Bounds on the addition energy of an 11-site piece of the triangular lattice in the extended Hubbard model

The sites, with one orbital each, lie on a triangular grid:

   1       2
 3   4   5   6   7
       8   9
        10  11

The 17 nearest-neighbour bonds are 3–4–5–6–7, 8–9–10–11, 1–3, 1–4, 2–5, 2–6, 4–8, 5–8, 5–9, 6–9, 8–10 and 9–11. The Hamiltonian is H = −t Σ hᵢⱼ + U Σ nᵢ↑nᵢ↓ + V Σ (nᵢ − 1)(nⱼ − 1), where hᵢⱼ = Σσ (c†ᵢσ cⱼσ + h.c.) hops along a bond. Here t = 1, U = 2 and V = 0.5 on the bonds, so energies are in units of t.

E(N) is the lowest energy of this finite lattice model with N electrons and any spin. We bound Δ = E(11) + E(9) − 2E(10).

Bounds are rounded outwards (lower ones down, upper ones up). Differences and percentages come from the printed numbers.

The one-electron levels are −3.6934, −2.0586, −1.7105, −0.6050, −0.0698, 0.6509, 0.8623, 1, 1.6735, 1.8125 and 2.1381, so 10 free electrons close a shell below a gap of 0.7207. Site by site, the frontier orbitals are (0.14, 0.52, 0.14, −0.13, 0.08, −0.04, −0.64, −0.37, 0.03, −0.01, 0.34) at −0.0698 and (0.01, −0.55, 0.01, −0.02, 0.20, 0.16, −0.24, −0.21, 0.49, −0.53, 0.07) at 0.6509. The interaction alone is least for occupations such as 11111110110, 11111111110 and 11111111111, with 9, 10 and 11 electrons.

energy | N = 9 | N = 10 | N = 11 | second difference
free electrons | −16.2048 | −16.2746 | −15.6237 | 0.7207
least interaction energy | 0 | 0 | 0 | 0
best determinant found (upper bounds) | −13.452 | −12.499 | −11.087 | 0.459
Lanczos vector (upper bounds) | −13.781 | −12.946 | −11.495 | 0.616

The Lanczos vectors have spins 1/2, 0 and 1/2. To prove Δ > 0, lower bounds on E(9) and E(11) must add up to more than 2×(−12.946) = −25.892. For each N we minimize ⟨H⟩ over moments for which ⟨A†B⟩ is a positive semidefinite matrix and ⟨A†(Σnᵢ − N)⟩ = 0, averaging over the symmetry (1↔3), and verify the dual solution in interval arithmetic. For N = 9 and 11 every multiplet has a member with total Sᶻ = ½, so that is fixed too. Rung 0 draws A and B from 1, cᵢσ, nᵢ, nᵢ↑nᵢ↓, cᵢ↑cᵢ↓ and the spins Sᵢ, and each later rung adds a family, all together with adjoints, spin-rotated images and i ↔ j.

rung | added | most moments | seconds | E(9) ≥ | E(10) ≥ | E(11) ≥ | Δ ≥ | Δ ≤
0 | – | 625 | 0.4 | −16.580 | −16.194 | −15.011 | −5.699 | 7.112
1 | nᵢ↓cᵢ↑ on the 11 sites | 899 | 0.6 | −14.999 | −14.352 | −13.016 | −2.123 | 3.428
2 | c†ᵢσ cⱼσ′ and cᵢσ cⱼσ′ on the 17 bonds | 3549 | 26 | −14.147 | −13.478 | −12.057 | −0.312 | 1.680

No rung decides the sign of Δ, which the trial states put at 0.616. The last brackets on the three energies are 0.366, 0.532 and 0.562 wide, which makes that on Δ 1.992 wide, or 323% of the trial states' |Δ|.

Rung 1 gives these bounds when it is told less about the sector.

rung 1 with | E(9) ≥ | E(10) ≥ | E(11) ≥ | Δ ≥ | Δ ≤
no condition on Sᶻ | −15.086 | −14.352 | −13.105 | −2.299 | 3.428
only ⟨Σnᵢ⟩ = N | −15.090 | −14.356 | −13.108 | −2.306 | 3.436

These are some of the last rung's uncertified moments, with the symmetry-averaged trial states' in brackets.

moment | N = 9 | N = 10 | N = 11
⟨n₁⟩ | 0.774 (0.794) | 0.815 (0.816) | 0.912 (0.841)
⟨n₂⟩ | 0.804 (0.777) | 1.020 (1.023) | 1.104 (1.195)
⟨n₄⟩ | 0.812 (0.802) | 0.846 (0.821) | 0.922 (0.870)
⟨n₅⟩ | 0.832 (0.832) | 0.882 (0.895) | 0.941 (0.934)
⟨n₆⟩ | 0.916 (0.933) | 0.989 (1.010) | 1.012 (0.984)
⟨n₇⟩ | 0.887 (0.889) | 1.072 (1.155) | 1.199 (1.303)
⟨n₈⟩ | 0.923 (0.959) | 1.004 (1.064) | 1.051 (1.056)
Σ⟨nᵢ↑nᵢ↓⟩ | 1.176 (1.352) | 1.525 (1.816) | 1.905 (2.232)

Around other electron numbers, rung 2 gives:

N | E(N) ≥ | E(N) ≤ | Δ ≥ | trial Δ | Δ ≤
6 | −13.087 | −12.910 | – | – | –
7 | −13.867 | −13.630 | −0.240 | 0.290 | 0.764
8 | −14.413 | −14.060 | 0.106 | 0.709 | 1.415
9 | −14.147 | −13.781 | −0.329 | 0.556 | 1.288
10 | −13.478 | −12.946 | −0.312 | 0.616 | 1.680
11 | −12.057 | −11.495 | −0.868 | 0.374 | 1.498
12 | −10.380 | −9.670 | −0.960 | 0.281 | 1.701
13 | −8.243 | −7.564 | −1.007 | 0.214 | 1.572
14 | −5.755 | −5.244 | – | – | –